The best order of 6 unequal inverse-square repellers on a ring

6 classical particles move on a circle of radius 1: 1 of kind A (charge q = 1), 3 of kind B (charge q = 2), 1 of kind C (charge q = 4) and 1 of kind D (charge q = 6). A pair at chord distance r adds qq′/r². Find the order in the ground state, and enclose its energy E₀.

Bounds, including the cost of other orders, are rounded outwards (lower ones down, upper ones up), and the closest rival's energy down and its slack up. Percentages come from the printed bounds.

Clusters first. Each pair is best off diametrically opposite, which gives AB 3 × 0.5, AC 1 × 1, AD 1 × 1.5, BB 3 × 1, BC 3 × 2, BD 3 × 3, CD 1 × 6. So E₀ ≥ 28. The sum of a triple's three such pair energies has the minimum (certified as below) ABB 2.618 (×3), ABC 4.448 (×3), ABD 6.204 (×3), ACD 10.364 (×1), BBB 4.000 (×1), BBC 6.562 (×3), BBD 9.000 (×3), BCD 14.186 (×3). Each pair lies in 4 triples, and dividing the total by 4 gives E₀ ≥ 35.85. The 15 clusters of 4, divided by 6, give 43.55. The 6 clusters of 5, divided by 4, give 51.31.

In a fixed cyclic order a pair's angle θ stays between 0 and 2π, and with r = 2 sin(θ/2) its energy has a second derivative of at least (1/8)qq′. Under shifts δ with Σqδ = 0, the pairs' Taylor terms ½ × (1/8)qq′(δ − δ′)² add up to (17/16)Σqδ², as Σq = 17. So trial angles with net torques G (per radian) bound their whole order by E ≥ E_trial − Σ (4/17)G²/q. Take ABCBBD at 0, 44.4, 108.3, 172.3, 225.3, 298.1 degrees. For each later particle, a row gives the distance, the pair energy and the torque on that particle, each calculated from the angles.
A₁ | 0.756, 3.502292, 8.582 | 1.621, 1.522079, 1.1 | 1.995, 0.502264, 0.034 | 1.846, 0.587063, −0.245 | 1.029, 5.671205, −9.457
B₂ | 1.058, 7.142081, 11.452 | 1.797, 1.238938, 0.606 | 2, 1.000062, −0.008 | 1.6, 4.68506, −3.511
C₃ | 1.06, 7.122141, 11.398 | 1.705, 2.75105, 1.686 | 1.993, 6.044098, −0.518
B₄ | 0.892, 5.022791, 10.074 | 1.78, 3.78559, 1.937
B₅ | 1.187, 8.519194, 11.555
particle | G | slack
A₁ | −0.014 | 4.6×10⁻⁵
B₂ | 0.043 | 0.00022
C₃ | −0.014 | 1.2×10⁻⁵
B₄ | 0.027 | 8.6×10⁻⁵
B₅ | −0.048 | 0.00027
D₆ | 0.006 | 1.4×10⁻⁶
The rows' pair energies sum to 11.784903 + 14.066141 + 15.917289 + 8.808381 + 8.519194. The minimum for ABCBBD is therefore in [59.09527, 59.09591].

trial for ABCBBD | lower | upper | gap/E₀
equal spacing | 15 | 62 | 80%
equilibrium rounded to 5° | 56.2 | 59.3 | 5.2%
equilibrium rounded to 1° | 59.057 | 59.098 | 0.069%
equilibrium rounded to 0.1° | 59.09527 | 59.09591 | 0.0011%
Measured from the final upper bound, the cluster bounds leave 53%, 39%, 26% and 13%.

The closest rival, ACBBBD, taken at 0, 55.7, 119.5, 171.6, 224.1, 296.8, has the torques 0.016, −0.0072, −0.0158, 0.0487, −0.0336, −0.008, so it can't go below its energy less its slack, 59.09872 − 0.00051 = 59.09821. Certifying all 10 orders (up to rotation and reflection) at their equilibria, in interval arithmetic, took under 0.01 s.
rank | order | spacings, each to the nearest degree | E, at least
1 | ABCBBD | 44, 64, 64, 53, 73, 62 | 59.095876
2 | ACBBBD | 56, 64, 52, 52, 73, 63 | 59.09870
3 | ABBCBD | 44, 52, 64, 65, 74, 62 | 59.1797
4 | ABDBBC | 44, 73, 73, 53, 64, 54 | 59.201
5 | ABBDBC | 43, 52, 73, 74, 65, 53 | 59.304
6 | ABCBDB | 43, 63, 65, 74, 72, 43 | 59.429
7 | ABBBCD | 44, 51, 52, 64, 88, 62 | 59.606
8 | ABBBDC | 43, 51, 52, 73, 87, 54 | 59.723
9 | ABBCDB | 42, 51, 64, 87, 72, 43 | 59.884
10 | ABBDCB | 42, 52, 72, 87, 63, 43 | 59.904
The first equilibrium's energy is at most 59.095877. So 59.095876 ≤ E₀ ≤ 59.095877, and the ground state is ABCBBD. Any inequivalent order costs at least 0.0028 more, about 0.0047% of E₀.